Three proposed lower bounds for three attracting masses, 5, 5 and 9

In the 3D continuum (ħ = 1), three particles with masses 5, 5 and 9 have
H = p₁²/10 + p₂²/10 + p₃²/18 − 3/r₁₂ − 5/r₁₃ − 2/r₂₃.
E is the bottom of the spectrum at zero total momentum, with no exchange symmetry imposed.
Test these claims.
(a) E is concave in the inverse masses and couplings, so they may be replaced by their means, 23/135 and 10/3. Hall and Post's bound then gives E ≥ −(9/8)·(10/3)²/(23/135).
(b) Replace each −g/r by its tangent in r², −3g/(2d) + gr²/(2d³), with g/d³ = 20mᵢmⱼ. All six modes then have frequency √380, so E ≥ 3√380 − 1.5·(4500^(1/3) + 22500^(1/3) + 3600^(1/3)).
(c) The local energy of exp(−15r₁₂/2 − 225r₁₃/14 − 45r₂₃/7) is −405/7 − (675/28)·cos θ₁ − (135/14)·cos θ₂ − (1125/98)·cos θ₃, with θᵢ the angle at i. A triangle's cosines sum to at most 3/2, at 60°, so E ≥ −405/7 − (675/28 + 135/14 + 1125/98)/2.

Final and intermediate bounds are rounded outwards (lower ones down, upper ones up) unless marked otherwise, with their coefficients rounded in the safe direction. The gap comes from the printed bounds.

1. A trial state. Any state's mean energy bounds E from above. Put r₁₂ = x + y, r₁₃ = x + z, r₂₃ = y + z, with volume r₁₂r₁₃r₂₃ dx dy dz. For the weight exp(−αx − βy − γz), let Π = αβγ. In units of 1/Π³, the overlap (the integral of 1) is 2(α + β + γ)(αβ + αγ + βγ) − 4Π, and the integral of 1/r₁₂ is 2α²β² + (α + β + γ)Π. By parts, ψ = e^(−F) has ⟨p²⟩ = ⟨∇²F⟩/2. Take ψ = exp(−r₁₂/2 − r₁₃ − r₂₃/2).
ψ² has (α, β, γ) = (3, 2, 3), Π = 18 and overlap 2·8·21 − 4·18 = 264. 1/r₁₂ gives 2·6² + 144 = 216, 1/r₁₃ gives 2·9² + 144 = 306 and 1/r₂₃ gives 2·6² + 144 = 216.
Then p₁² gives (1/2)·216 + 306 = 414, p₂² gives (1/2)·216 + (1/2)·216 = 216 and p₃² gives 306 + (1/2)·216 = 414. The kinetic energy is 0.1·414 + 0.1·216 + (1/18)·414 = 86 and the net attraction is 3·216 + 5·306 + 2·216 = 2610.
Multiplying the exponents by λ gives ⟨H⟩ ≤ 0.32576λ² − 9.8863λ. At λ ≈ 15.17, E ≤ −9.8863²/(4·0.32576) ≤ −75.00.

2. A bound that holds. Each of these momenta is conjugate to its pair's separation, and is squared using p₁ + p₂ + p₃ = 0:
k₁₂ = p₁/3 − 2p₂/3, k₁₂² = p₁²/3 + 2p₂²/3 − 2p₃²/9
k₁₃ = 0.55p₁ − 0.45p₃, k₁₃² = 0.55p₁² − 0.2475p₂² + 0.45p₃²
k₂₃ = 3p₂/4 − p₃/4, k₂₃² = −3p₁²/16 + 3p₂²/4 + p₃²/4
The kinetic energy is at least 0.115k₁₂² + 0.138k₁₃² + 0.076k₂₃², term by term:
p₁²: (1/3)·0.115 + 0.55·0.138 − (3/16)·0.076 ≤ 0.1
p₂²: (2/3)·0.115 − 0.2475·0.138 + (3/4)·0.076 ≤ 0.1
p₃²: −(2/9)·0.115 + 0.45·0.138 + (1/4)·0.076 ≤ 1/18
As ak² − g/r ≥ −g²/(4a), E ≥ −(9/0.115 + 25/0.138 + 4/0.076)/4 ≥ −78.02.

3. The claims.
(a) comes to −73.37 (rounded down), and is false: the trial state lies at least 1.63 below it. Concavity runs the other way: the symmetric system is the mean of the six relabellings of this one, so its energy is at least E.
(b) comes to −31.62 (rounded down), and is false: the trial state lies at least 43.38 below it. −1/r is concave in r², so its tangents lie above it, and the number is an upper bound.
(c) comes to −80.47 (rounded up). That's true, as E ≥ −78.02, but the argument fails. With unequal weights the equilateral triangle isn't the worst: the cosine terms reach ((675/28)·(1125/98)/(135/14) + (675/28)·(135/14)/(1125/98) + (1125/98)·(135/14)/(675/28))/2 ≈ 26.77, not 22.61.

Result: −78.02 ≤ E ≤ −75.00. The gap is 4.0% of the trial state's total binding, 75.00.